Temple and Schur bounds for Fe₄ as a sulfide-bridged chain

Sites 1, 4 are Fe²⁺ (s = 2); sites 2, 3 are Fe³⁺ (s = 5/2). H = Σ J Sᵢ·Sⱼ over 3 bonds (model values, cm⁻¹):
J = 330 on 2–3
J = 300 on 1–2
J = 200 on 3–4
Bound E(S), the lowest energy of total spin S, and find the ground state's spin.

Bounds are rounded outwards (lower ones down, upper ones up), and the squared elements w and the terms of Schur's sum are rounded up. Errors and differences come from the printed numbers.

With S(…) summing spins, H is H₀ = 330 S(1,3)·S₂ plus V = −30 S₁·S₂ + 200 S₃·S₄. If S(1,3) and S(1,2,3) have spins a and b, H₀ has Kambe's levels ε = −165 a(a+1) + 165 b(b+1) − 1443.75. Piece by piece,
  −30 S₁·S₂ ≥ −30×2×(5/2) = −150
  200 S₃·S₄ ≥ −200×2×(5/2 + 1) = −1400
So V ≥ −150 − 1400 = −1550.

By Weyl, a sector's nth level is at least its nth ε − 1550; ρ is this bound for n = 2. Its first Kambe state has ⟨H⟩ = η ≥ E, where each bond of V adds J × projection factors × the dot product of the groups it joins. V's squared elements w to other states follow from 6j symbols, and only nonzero ones are listed. Temple gives E ≥ η − Σw/(ρ − η) if η < ρ. The Schur complement gives E ≥ L if L < ρ and Σ w/(ε − 1550 − L) ≤ η − L.

S = 0, 5 multiplets: (a, b) = (9/2, 2) at ε = −4537.5, (7/2, 2) at −3052.5, (5/2, 2) at −1897.5, (3/2, 2) at −1072.5, …
  η = −4537.5 − 30×(4/9)×(−55/4) + 200×(55/54)×(−6), between −5576.39 and −5576.38, and ρ = −4602.5.
  To (7/2, 2) at −3052.5: w = (−30 + 200)²×125/81 < 44599
  Temple: E ≥ −5576.39 − 44599/973.88 ≥ −5622.2.
  Schur: L = −5620.3 works, as 44599/1017.8 ≤ 43.82 ≤ 43.91.

S = 1, 13 multiplets: (a, b) = (9/2, 2) at ε = −4537.5, (7/2, 1) at −3712.5, (9/2, 3) at −3547.5, (7/2, 2) at −3052.5, …
  η = −4537.5 − 30×(4/9)×(−55/4) + 200×(55/54)×(−5), between −5372.69 and −5372.68, and ρ = −5262.5.
  To (7/2, 1) at −3712.5: w = 200²×5/4 = 50000
  To (9/2, 3) at −3547.5: w = 200²×1375/1458 < 37723
  To (7/2, 2) at −3052.5: w = (−6×30 + 5×200)²×125/2916 < 28824
  To (7/2, 3) at −2062.5: w = 200²×10/729 < 548.7
  Temple: E ≥ −5372.69 − 117095.7/110.18 ≥ −6435.5, worse than Weyl's −6087.5.
  Schur: L = −5615.8 works, as 50000/353.3 + 37723/518.3 + 28824/1013.3 + 548.7/2003.3 ≤ 141.53 + 72.79 + 28.45 + 0.28 = 243.05 ≤ 243.11.

S = 2, 18 multiplets: (a, b) = (9/2, 2) at ε = −4537.5, (7/2, 1) at −3712.5, (9/2, 3) at −3547.5, (7/2, 2) at −3052.5, …
  η = −4537.5 − 30×(4/9)×(−55/4) + 200×(55/54)×(−3) = −89375/18, between −4965.28 and −4965.27, and ρ = −5262.5.
  To (7/2, 1) at −3712.5: w = 200²×35/12 < 116667
  To (9/2, 3) at −3547.5: w = 200²×1375/567 < 97002
  To (7/2, 2) at −3052.5: w = (−2×30 + 200)²×125/324 < 7562
  To (7/2, 3) at −2062.5: w = 200²×20/567 < 1411
  Temple fails, as η ≥ ρ.
  Schur: L = −5565.8 works, as 116667/303.3 + 97002/468.3 + 7562/963.3 + 1411/1953.3 ≤ 384.66 + 207.14 + 7.86 + 0.73 = 600.39 ≤ 600.52.

S = 3, 20 multiplets: (a, b) = (9/2, 2) at ε = −4537.5, (7/2, 1) at −3712.5, (9/2, 3) at −3547.5, (7/2, 2) at −3052.5, …
  η = −4537.5 − 30×(4/9)×(−55/4) + 0 = −26125/6, between −4354.17 and −4354.16, and ρ = −5262.5.
  To (7/2, 1) at −3712.5: w = 200²×10/3 < 133334
  To (9/2, 3) at −3547.5: w = 200²×1375/378 < 145503
  To (7/2, 2) at −3052.5: w = 30²×125/81 < 1389
  To (7/2, 3) at −2062.5: w = 200²×10/189 < 2117
  Temple fails, as η ≥ ρ.
  Schur: L = −5455.3 works, as 133334/192.8 + 145503/357.8 + 1389/852.8 + 2117/1842.8 ≤ 691.57 + 406.67 + 1.63 + 1.15 = 1101.02 ≤ 1101.13.

Diagonalization certifies −5600.4227 ≤ E(0) ≤ −5600.4226. Errors from that upper end, relative to η − E ≈ −5576.38 + 5600.4226 = 24.0426, with Schur and Ritz keeping the lowest Kambe states exactly:
  Weyl: ≥ −6087.5 (2026%)
  Temple: ≥ −5622.2 (91%)
  1 state: ≥ −5620.3 (83%), ≤ −5576.38 (100%)
  2 states: ≥ −5600.73 (1.3%), ≤ −5599.88 (2.3%)
  3 states: ≥ −5600.4273 (0.020%), ≤ −5600.4133 (0.039%)
Second-order perturbation theory, −5576.38 − 44599/1485 ≈ −5606.4, is too low by 25% of η − E.

For other spins Weyl gives E(4) ≥ −6087.5 from (9/2, 2), E(5) ≥ −5097.5 from (9/2, 3), E(6) ≥ −3777.5 from (9/2, 4), and no less for the rest. Schur improves that to E(4) ≥ −5183.3. That leaves S = 0 and 1 open. With every sector diagonalized, E(0) ≤ −5600.4226 and any other spin has E ≥ −5463.42, so 0 is lowest, by at least 137.0026 cm⁻¹.